From DQG towards DQG+T1+T2, one inequality at a time: the H₆²⁺ ring at 2.5 Å, (4e, 6o)

The 6 protons lie in order on a regular polygon with the side 2.5 Å. H is the Coulomb Hamiltonian of 4 electrons in all 6 orbitals of STO-6G, taken as natural orbitals of the lowest ¹Ag. This finite model is defined by its integrals in double precision, and its lower bounds say nothing about the continuum.

Orbitals (D2h labels; main atomic weights):
1 (ag): σ
2 (b₁u): σ; H1/H4 1s 67%, H2/H3/H5/H6 1s 33%
3 (b₂u): σ
4 (ag): σ*; H1/H4 1s 67%, H2/H3/H5/H6 1s 33%
5 (b₃g), 6 (b₁u): σ*

The determinant Φ with occupations |022000⟩ lies at −1.3860 hartree. E is H's lowest singlet eigenvalue, in millihartree (mEh) from there, and −E will be called the correlation energy. Starting from the DQG lower bound, how much does each short violated inequality of type T1 or T2 buy?

Energy bounds are rounded outwards (lower ones down, upper ones up). The gaps and percentages that follow come from the printed numbers.

⟨H⟩ is linear in the one- and two-electron density matrices (the moments), so its minimum under conditions that every state obeys is a lower bound, here certified in interval arithmetic. The minimizing moments are called the optimum. With annihilators a, occupations n = a†a and their total N, ⟨B†B⟩ ≥ 0 for any linear combination B of monomials aa (D), a†a† (Q) or a†a (G). For aaa (T1) or a†aa (T2), the three-electron terms cancel in ⟨B†B + BB†⟩ ≥ 0. The moments are spin-invariant, and obey the sum rules ⟨X(N − 4)⟩ = ⟨XS_z⟩ = 0 for X = 1 or a†a.

Full CI (33 ¹Ag functions) gives a state Ψ with the leading weights |022000⟩ 0.279, |220000⟩ 0.126, |202000⟩ 0.126, |200200⟩ 0.097, |200020⟩ 0.097, |111010⟩ 0.092 and occupations 1.100, 1.068, 1.068, 0.362, 0.362, 0.040. With such a weight, Φ may lie well above the Hartree–Fock determinant, which would make relative gaps look smaller. Another singlet lies only about 5.7 mEh higher, so an optimum may resemble a mixture of states more than Ψ. Ψ proves E ≤ −451.47 and is numerically exact, so a lower bound's gap to that is its own slack. DQG gives E ≥ −476.14, a gap of 5.5% of the correlation energy, and DQG+T1+T2 gives E ≥ −461.27 (2.2%, in 0.4 s). Each step below finds a few monomials that expose a violation in the last optimum, imposes the condition on all their combinations (a small block of its matrix), and minimizes again. Progress is given as a share of the way from DQG to DQG+T1+T2. Moments are uncertified, and those of the DQG optimum include the occupations 1.333, 0.929, 0.929, 0.318, 0.318, 0.174.

Step 1. The optimum violates T1 on orbitals 1, 2, 3 [σ] and 5 [σ*]. Take B₁ = a₅↑a₂↓a₂↑, B₂ = a₅↑a₃↓a₃↑ and B₃ = a₅↑a₁↓a₁↑ (braces are anticommutators).
rounded mean of | Ψ | DQG
{B₁†, B₁} = n₂↑n₂↓n₅↑ + (1−n₂↑)(1−n₂↓)(1−n₅↑) = 1 − n₂↑ − n₂↓ − n₅↑ + n₂↑n₂↓ + n₂↑n₅↑ + n₂↓n₅↑ | 0.317 | 0.207
{B₂†, B₂} = n₃↑n₃↓n₅↑ + (1−n₃↑)(1−n₃↓)(1−n₅↑) | 0.297 | 0.170
{B₃†, B₃} = n₁↑n₁↓n₅↑ + (1−n₁↑)(1−n₁↓)(1−n₅↑) | 0.411 | 0.110
{B₁†, B₂} = [n₅↑ + (1−n₅↑)]a†₂↑a†₂↓a₃↓a₃↑ = a†₂↑a†₂↓a₃↓a₃↑ | 0.103 | −0.110
{B₁†, B₃} = [n₅↑ + (1−n₅↑)]a†₂↑a†₂↓a₁↓a₁↑ = a†₂↑a†₂↓a₁↓a₁↑ | −0.256 | −0.105
{B₂†, B₃} = [n₅↑ + (1−n₅↑)]a†₃↑a†₃↓a₁↓a₁↑ = a†₃↑a†₃↓a₁↓a₁↑ | −0.256 | −0.105
For B = B₁ + B₂ + B₃, the last column gives ⟨B†B + BB†⟩ = 0.207 + 0.170 + 0.110 − 2×0.110 − 2×0.105 − 2×0.105 = −0.153, against 0.207 in Ψ. Then E ≥ −475.77, up by 0.37, and 2.5% of the way.

Step 2. The optimum violates T2 on orbitals 2, 3 [σ] and 4, 5 [σ*]. Take B₁ = a†₅↓a₄↑a₂↑ and B₂ = a†₄↓a₄↑a₃↑.
rounded mean of | Ψ | after step 1
{B₁†, B₁} = n₂↑n₄↑(1−n₅↓) + (1−n₂↑)(1−n₄↑)n₅↓ = n₅↓ + n₂↑n₄↑ − n₂↑n₅↓ − n₄↑n₅↓ | 0.167 | 0.034
{B₂†, B₂} = n₃↑n₄↑(1−n₄↓) + (1−n₃↑)(1−n₄↑)n₄↓ | 0.056 | 0.020
{B₁†, B₂} = −[n₄↑ + (1−n₄↑)]a†₂↑a†₄↓a₅↓a₃↑ = −a†₂↑a†₄↓a₅↓a₃↑ | −0.028 | −0.047
In the last column the cross term's size exceeds the Cauchy–Schwarz limit √(0.034×0.020) = 0.026. For B = B₁ + B₂, ⟨B†B + BB†⟩ = 0.034 + 0.020 − 2×0.047 = −0.040, against 0.167 in Ψ. Then E ≥ −475.63, up by 0.14, and 3.4% of the way.

Step 3. The optimum violates T2 on orbitals 2, 3 [σ] and 4, 5 [σ*]. Take B₁ = a†₄↓a₅↑a₃↑ and B₂ = a†₅↓a₅↑a₂↑.
rounded mean of | Ψ | after step 2
{B₁†, B₁} = n₃↑(1−n₄↓)n₅↑ + (1−n₃↑)n₄↓(1−n₅↑) = n₄↓ − n₃↑n₄↓ + n₃↑n₅↑ − n₄↓n₅↑ | 0.167 | 0.033
{B₂†, B₂} = n₂↑n₅↑(1−n₅↓) + (1−n₂↑)(1−n₅↑)n₅↓ | 0.056 | 0.027
{B₁†, B₂} = −[n₅↑ + (1−n₅↑)]a†₃↑a†₅↓a₄↓a₂↑ = −a†₃↑a†₅↓a₄↓a₂↑ | −0.028 | −0.045
In the last column the cross term's size exceeds the Cauchy–Schwarz limit √(0.033×0.027) = 0.030. For B = B₁ + B₂, ⟨B†B + BB†⟩ = 0.033 + 0.027 − 2×0.045 = −0.030, against 0.167 in Ψ. Then E ≥ −475.58, up by 0.05, and 3.8% of the way.

Step 4. The optimum violates T1 on orbitals 1, 2, 3 [σ] and 4 [σ*]. Take B₁ = a₄↑a₃↓a₃↑, B₂ = a₄↑a₂↓a₂↑ and B₃ = a₄↑a₁↓a₁↑.
rounded mean of | Ψ | after step 3
{B₁†, B₁} = n₃↑n₃↓n₄↑ + (1−n₃↑)(1−n₃↓)(1−n₄↑) = 1 − n₃↑ − n₃↓ − n₄↑ + n₃↑n₃↓ + n₃↑n₄↑ + n₃↓n₄↑ | 0.3174 | 0.2297
{B₂†, B₂} = n₂↑n₂↓n₄↑ + (1−n₂↑)(1−n₂↓)(1−n₄↑) | 0.2974 | 0.1953
{B₃†, B₃} = n₁↑n₁↓n₄↑ + (1−n₁↑)(1−n₁↓)(1−n₄↑) | 0.4109 | 0.1610
{B₁†, B₂} = [n₄↑ + (1−n₄↑)]a†₃↑a†₃↓a₂↓a₂↑ = a†₃↑a†₃↓a₂↓a₂↑ | 0.1033 | −0.0889
{B₁†, B₃} = [n₄↑ + (1−n₄↑)]a†₃↑a†₃↓a₁↓a₁↑ = a†₃↑a†₃↓a₁↓a₁↑ | −0.2560 | −0.0989
{B₂†, B₃} = [n₄↑ + (1−n₄↑)]a†₂↑a†₂↓a₁↓a₁↑ = a†₂↑a†₂↓a₁↓a₁↑ | −0.2560 | −0.1090
For B = 3B₁ + 3B₂ + 4B₃, the last column gives ⟨B†B + BB†⟩ = 9×0.2297 + 9×0.1953 + 16×0.1610 − 18×0.0889 − 24×0.0989 − 24×0.1090 = −0.1888, against 1.6790 in Ψ. Then E ≥ −475.56, up by 0.02, and 3.9% of the way.

Step 5. The optimum violates T2 on orbitals 2, 3 [σ] and 4, 5 [σ*]. Take B₁ = a†₅↓a₄↑a₃↑, B₂ = a†₄↓a₅↑a₃↑ and B₃ = a†₅↓a₅↑a₂↑.
rounded mean of | Ψ | after step 4
{B₁†, B₁} = n₃↑n₄↑(1−n₅↓) + (1−n₃↑)(1−n₄↑)n₅↓ = n₅↓ + n₃↑n₄↑ − n₃↑n₅↓ − n₄↑n₅↓ | 0.1866 | 0.0764
{B₂†, B₂} = n₃↑(1−n₄↓)n₅↑ + (1−n₃↑)n₄↓(1−n₅↑) | 0.1666 | 0.0485
{B₃†, B₃} = n₂↑n₅↑(1−n₅↓) + (1−n₂↑)(1−n₅↑)n₅↓ | 0.0565 | 0.0366
{B₁†, B₂} = −[n₃↑ + (1−n₃↑)]a†₄↑a†₄↓a₅↓a₅↑ = −a†₄↑a†₄↓a₅↓a₅↑ | −0.1170 | −0.0299
{B₁†, B₃} = [(1−n₅↓) + n₅↓]a†₃↑a†₄↑a₅↑a₂↑ = a†₃↑a†₄↑a₅↑a₂↑ | −0.0133 | −0.0002
{B₂†, B₃} = −[n₅↑ + (1−n₅↑)]a†₃↑a†₅↓a₄↓a₂↑ = −a†₃↑a†₅↓a₄↓a₂↑ | −0.0282 | −0.0421
For B = B₁ + 2B₂ + 2B₃, the last column gives ⟨B†B + BB†⟩ = 0.0764 + 4×0.0485 + 4×0.0366 − 4×0.0299 − 4×0.0002 − 8×0.0421 = −0.0404, against 0.3322 in Ψ. Then E ≥ −475.53, up by 0.03, and 4.1% of the way.

Step 6. The optimum violates T1 on orbitals 1, 2, 3 [σ] and 4 [σ*]. Take B₁ = a₄↑a₃↓a₃↑, B₂ = a₄↑a₂↓a₂↑, B₃ = a₄↑a₁↓a₁↑ and B₄ = a₂↓a₂↑a₁↑, with {B₁†, B₄} = 0.
rounded mean of | Ψ | after step 5
{B₁†, B₁} = n₃↑n₃↓n₄↑ + (1−n₃↑)(1−n₃↓)(1−n₄↑) = 1 − n₃↑ − n₃↓ − n₄↑ + n₃↑n₃↓ + n₃↑n₄↑ + n₃↓n₄↑ | 0.3174 | 0.2189
{B₂†, B₂} = n₂↑n₂↓n₄↑ + (1−n₂↑)(1−n₂↓)(1−n₄↑) | 0.2974 | 0.1974
{B₃†, B₃} = n₁↑n₁↓n₄↑ + (1−n₁↑)(1−n₁↓)(1−n₄↑) | 0.4109 | 0.1764
{B₄†, B₄} = n₁↑n₂↑n₂↓ + (1−n₁↑)(1−n₂↑)(1−n₂↓) | 0.2103 | 0.1721
{B₁†, B₂} = [n₄↑ + (1−n₄↑)]a†₃↑a†₃↓a₂↓a₂↑ = a†₃↑a†₃↓a₂↓a₂↑ | 0.1033 | −0.0889
{B₁†, B₃} = [n₄↑ + (1−n₄↑)]a†₃↑a†₃↓a₁↓a₁↑ = a†₃↑a†₃↓a₁↓a₁↑ | −0.2560 | −0.1017
{B₂†, B₃} = [n₄↑ + (1−n₄↑)]a†₂↑a†₂↓a₁↓a₁↑ = a†₂↑a†₂↓a₁↓a₁↑ | −0.2560 | −0.1031
{B₂†, B₄} = [n₂↑n₂↓ − (1−n₂↑)(1−n₂↓)]a†₄↑a₁↑ = −(1 − n₂↑ − n₂↓)a†₄↑a₁↑ | −0.1437 | −0.0661
{B₃†, B₄} = [n₁↑ + (1−n₁↑)]a†₁↓a†₄↑a₂↓a₂↑ = a†₁↓a†₄↑a₂↓a₂↑ | 0.1276 | −0.0053
For B = 2B₁ + 2B₂ + 2B₃ + B₄, the last column gives ⟨B†B + BB†⟩ = 4×0.2189 + 4×0.1974 + 4×0.1764 + 0.1721 − 8×0.0889 − 8×0.1017 − 8×0.1031 − 4×0.0661 − 4×0.0053 = −0.0923, against 0.9791 in Ψ. Then E ≥ −475.47, up by 0.06, and 4.5% of the way.

Step 7. The optimum violates T1 on orbitals 1, 2, 3 [σ] and 5 [σ*]. Take B₁ = a₅↑a₂↓a₂↑, B₂ = a₅↑a₃↓a₃↑, B₃ = a₃↑a₂↓a₁↑ and B₄ = a₅↑a₁↓a₁↑.
rounded mean of | Ψ | after step 6
{B₁†, B₁} = n₂↑n₂↓n₅↑ + (1−n₂↑)(1−n₂↓)(1−n₅↑) = 1 − n₂↑ − n₂↓ − n₅↑ + n₂↑n₂↓ + n₂↑n₅↑ + n₂↓n₅↑ | 0.317 | 0.239
{B₂†, B₂} = n₃↑n₃↓n₅↑ + (1−n₃↑)(1−n₃↓)(1−n₅↑) | 0.297 | 0.195
{B₃†, B₃} = n₁↑n₂↓n₃↑ + (1−n₁↑)(1−n₂↓)(1−n₃↑) | 0.059 | 0.190
{B₄†, B₄} = n₁↑n₁↓n₅↑ + (1−n₁↑)(1−n₁↓)(1−n₅↑) | 0.411 | 0.169
{B₁†, B₂} = [n₅↑ + (1−n₅↑)]a†₂↑a†₂↓a₃↓a₃↑ = a†₂↑a†₂↓a₃↓a₃↑ | 0.103 | −0.084
{B₁†, B₃} = [n₂↓ + (1−n₂↓)]a†₂↑a†₅↑a₃↑a₁↑ = a†₂↑a†₅↑a₃↑a₁↑ | 0.070 | −0.014
{B₁†, B₄} = [n₅↑ + (1−n₅↑)]a†₂↑a†₂↓a₁↓a₁↑ = a†₂↑a†₂↓a₁↓a₁↑ | −0.256 | −0.091
{B₂†, B₃} = [n₃↑ + (1−n₃↑)]a†₃↓a†₅↑a₂↓a₁↑ = a†₃↓a†₅↑a₂↓a₁↑ | 0.074 | 0.083
{B₂†, B₄} = [n₅↑ + (1−n₅↑)]a†₃↑a†₃↓a₁↓a₁↑ = a†₃↑a†₃↓a₁↓a₁↑ | −0.256 | −0.117
{B₃†, B₄} = [n₁↑ + (1−n₁↑)]a†₂↓a†₃↑a₅↑a₁↓ = a†₂↓a†₃↑a₅↑a₁↓ | −0.128 | 0.002
For B = 2B₁ + 3B₂ − B₃ + 3B₄, the last column gives ⟨B†B + BB†⟩ = 4×0.239 + 9×0.195 + 0.190 + 9×0.169 − 12×0.084 + 4×0.014 − 12×0.091 − 6×0.083 − 18×0.117 − 6×0.002 = −0.238, against 1.299 in Ψ. Then E ≥ −475.44, up by 0.03, and 4.7% of the way.

Step 8. The optimum violates T2 on orbitals 2, 3 [σ] and 4, 5 [σ*]. Take B₁ = a†₄↓a₅↑a₂↑, B₂ = a†₅↓a₄↑a₂↑ and B₃ = a†₄↓a₄↑a₃↑.
rounded mean of | Ψ | after step 7
{B₁†, B₁} = n₂↑(1−n₄↓)n₅↑ + (1−n₂↑)n₄↓(1−n₅↑) = n₄↓ − n₂↑n₄↓ + n₂↑n₅↑ − n₄↓n₅↑ | 0.1866 | 0.0848
{B₂†, B₂} = n₂↑n₄↑(1−n₅↓) + (1−n₂↑)(1−n₄↑)n₅↓ | 0.1666 | 0.0462
{B₃†, B₃} = n₃↑n₄↑(1−n₄↓) + (1−n₃↑)(1−n₄↑)n₄↓ | 0.0565 | 0.0352
{B₁†, B₂} = −[n₂↑ + (1−n₂↑)]a†₅↑a†₅↓a₄↓a₄↑ = −a†₅↑a†₅↓a₄↓a₄↑ | −0.1170 | −0.0300
{B₁†, B₃} = [(1−n₄↓) + n₄↓]a†₂↑a†₅↑a₄↑a₃↑ = a†₂↑a†₅↑a₄↑a₃↑ | −0.0133 | 0.0012
{B₂†, B₃} = −[n₄↑ + (1−n₄↑)]a†₂↑a†₄↓a₅↓a₃↑ = −a†₂↑a†₄↓a₅↓a₃↑ | −0.0282 | −0.0403
For B = B₁ + 2B₂ + 2B₃, the last column gives ⟨B†B + BB†⟩ = 0.0848 + 4×0.0462 + 4×0.0352 − 4×0.0300 + 4×0.0012 − 8×0.0403 = −0.0272, against 0.3322 in Ψ. Then E ≥ −475.42, up by 0.02, and 4.8% of the way.

Some later steps, taken in the same way:
step | type | the block's lowest eigenvalue | E ≥ | of the way | gap over −E
10 | T2 | −0.0033 | −475.40 | 5.0% | 5.3%
15 | T1 | −0.00043 | −475.38 | 5.1% | 5.3%
19 | T2 | −0.000051 | −475.38 | 5.1% | 5.3%

At step 10, withdrawing the block of step 1, 2, 3, 4, 5, 6, 7 or 8 would cost under 0.01, under 0.01, under 0.01, under 0.01, 0.02, 0.03, 0.02 or 0.02 mEh. After step 19 the search finds nothing more to add. After step 19, the whole matrices still have an eigenvalue of −0.040 in T1 and −0.094 in T2.